The saturation field of the spin-(3/2, 1) XXZ bond-alternating chain with single-ion anisotropy

Each cell n ∈ ℤ has spins aₙ and bₙ of lengths 3/2 and 1 (ħ = 1), and

H = H₀ − h Sᶻ_total, with H₀ = Σₙ [aˣₙbˣₙ + aʸₙbʸₙ + 3 aᶻₙbᶻₙ − 0.5 [bˣₙaˣₙ₊₁ + bʸₙaʸₙ₊₁ + (aᶻₙ)² + (bᶻₙ)²] − 1.5 bᶻₙaᶻₙ₊₁].

Bracket h_sat, the least h at which the polarized state is a ground state.

Bounds and percentage ranges are rounded outwards (lower ends down, upper ends up), but values after ≈ are rounded to the nearest. Excesses come from the printed numbers.

The polarized state has ⟨H₀⟩ = 3 × 3/2 − 1.5 × 3/2 − 0.5 × 9/4 − 0.5 × 1 = 0.625 per cell. A magnon (one spin lowered by a step) of momentum k costs an eigenvalue of h + T, where the Hermitian matrix T has

T_aa = −0.5, T_bb = −1.75, T_ab = √6 (0.5 − 0.25 e^(−ik)).

With u = cos k, det(h + T) = h² − 2.25h + 1.5u − 1. This is (h − 2)(h − 0.25) at k = 0 and h² − 2.25h − 2.5 at k = π. Over all k, the largest root in h occurs at k = π. Below it a magnon lowers the energy, so h_sat ≥ h₁ = (9 + √241)/8 ≈ 3.06552.

For each spin let ν = s − Sᶻ and β = S⁺/√(2s). Then, summing the quadratic form over sites, H = const + β†(h + T)β + V, with

V = Σₙ [3 ν(aₙ)ν(bₙ) − 1.5 ν(bₙ)ν(aₙ₊₁) + (h − 2) ν(aₙ)(ν(aₙ) − 1)/3 + (h − 2.75) ν(bₙ)(ν(bₙ) − 1)/2].

Magnons attract through ν(bₙ)ν(aₙ₊₁), so h₁ might not suffice.

N magnons that change H₀ by E prove h_sat ≥ −E/N. A site named twice is lowered twice. On Bloch sums of the magnon pairs a₁b₂, b₁b₁, b₁a₂ and b₁b₂ with momentum π, H₀ changes by [[−2.25, 0, 0, 0.5√6], [0, −4.5, −0.25√6, 0], [0, −0.25√6, −3.75, 0.5√6], [0.5√6, 0, 0.5√6, −3.5]], with lowest level at most −5.3255, so h_sat ≥ 2.6627, not yet above h₁. Each row below limits the span from the first magnon to the last, in sites ordered a₁, b₁, a₂, …, which cramps the larger N.

N | greatest span | states | momentum | mean span | h_sat ≥ | above h₁?
2 | 48 | 98 | 0 | 6.3 | 3.07081 | yes
3 | 24 | 649 | π | 2.5 | 3.09953 | yes
4 | 12 | 884 | 0 | 1.1 | 3.30854 | yes
5 | 8 | 856 | π | 1.0 | 3.66247 | yes
6 | 6 | 605 | 0 | 4.2 | 3.52125 | yes

The five magnons favour b₁b₁a₂a₂a₂ (96.7%), b₁b₁a₂a₂b₂ (1.6%) and a₁b₁a₂a₂a₂ (1.6%), with the rest spread over other configurations.

From above, H is the sum of the translates of

K = aˣ₁bˣ₁ + aʸ₁bʸ₁ + 3 aᶻ₁bᶻ₁ − (1/2) [bˣ₁aˣ₂ + bʸ₁aʸ₂ + (bᶻ₁)²] − (3/2) bᶻ₁aᶻ₂ − (1/4) [(aᶻ₁)² + (aᶻ₂)²] − h[(1/2) (aᶻ₁ + aᶻ₂) + bᶻ₁],

whose polarized state lies below all its states with 1, 2, 3 and 4 magnons beyond h ≈ 5.762, 5.781, 6.0932 and 3.621 respectively (no larger number needs more than the highest of these), so h_sat ≤ 6.094. Longer runs of sites, and added terms that cancel between translates, give these upper bounds:

best cluster tried of each length | equal shares | best terms added | excess over 3.66247 | time
a₁b₁a₂ | 6.094 | 3.6661 | 0.099% | 0.09 s
b₁…a₃ | 7.721 | 3.66330 | 0.023% | 0.2 s
a₁…a₃ | 4.596 | 3.66258 | 0.0030% | 0.9 s
a₁…b₃ | 4.595 | 3.66253 | 0.0016% | 9 s

So 3.66247 ≤ h_sat ≤ 3.66253, which exceeds h₁ by 19.4 to 19.5%. The lower bound comes from the row with N = 5 and greatest span 8, and the upper from the row a₁…b₃, by separate certificates that are not printed.

With coupling g on (aᶻₙ)² + (bᶻₙ)², and 2, 3 and 4 magnons kept within spans of only 32, 16 and 10 sites, which can understate or hide their binding:

g | h₁ | reached at | from 2 to 4 magnons | best upper bound on a₁…a₃
−0.25 | (6 + √58)/4 ≈ 3.4039 | k = π | 3.4386 (N = 4) | 3.6682
−0.75 | (3 + 3√7)/4 ≈ 2.7343 | k = π | 3.1817 (N = 4) | 3.6580
−1 | (3 + √265)/8 ≈ 2.4099 | k = π | 3.0576 (N = 4) | 3.6540
−1.5 | (−3 + 3√33)/8 ≈ 1.7792 | k = π | 2.8191 (N = 4) | 3.6475
−2 | (−9 + √337)/8 ≈ 1.1697 | k = π | 2.5990 (N = 4) | 3.6425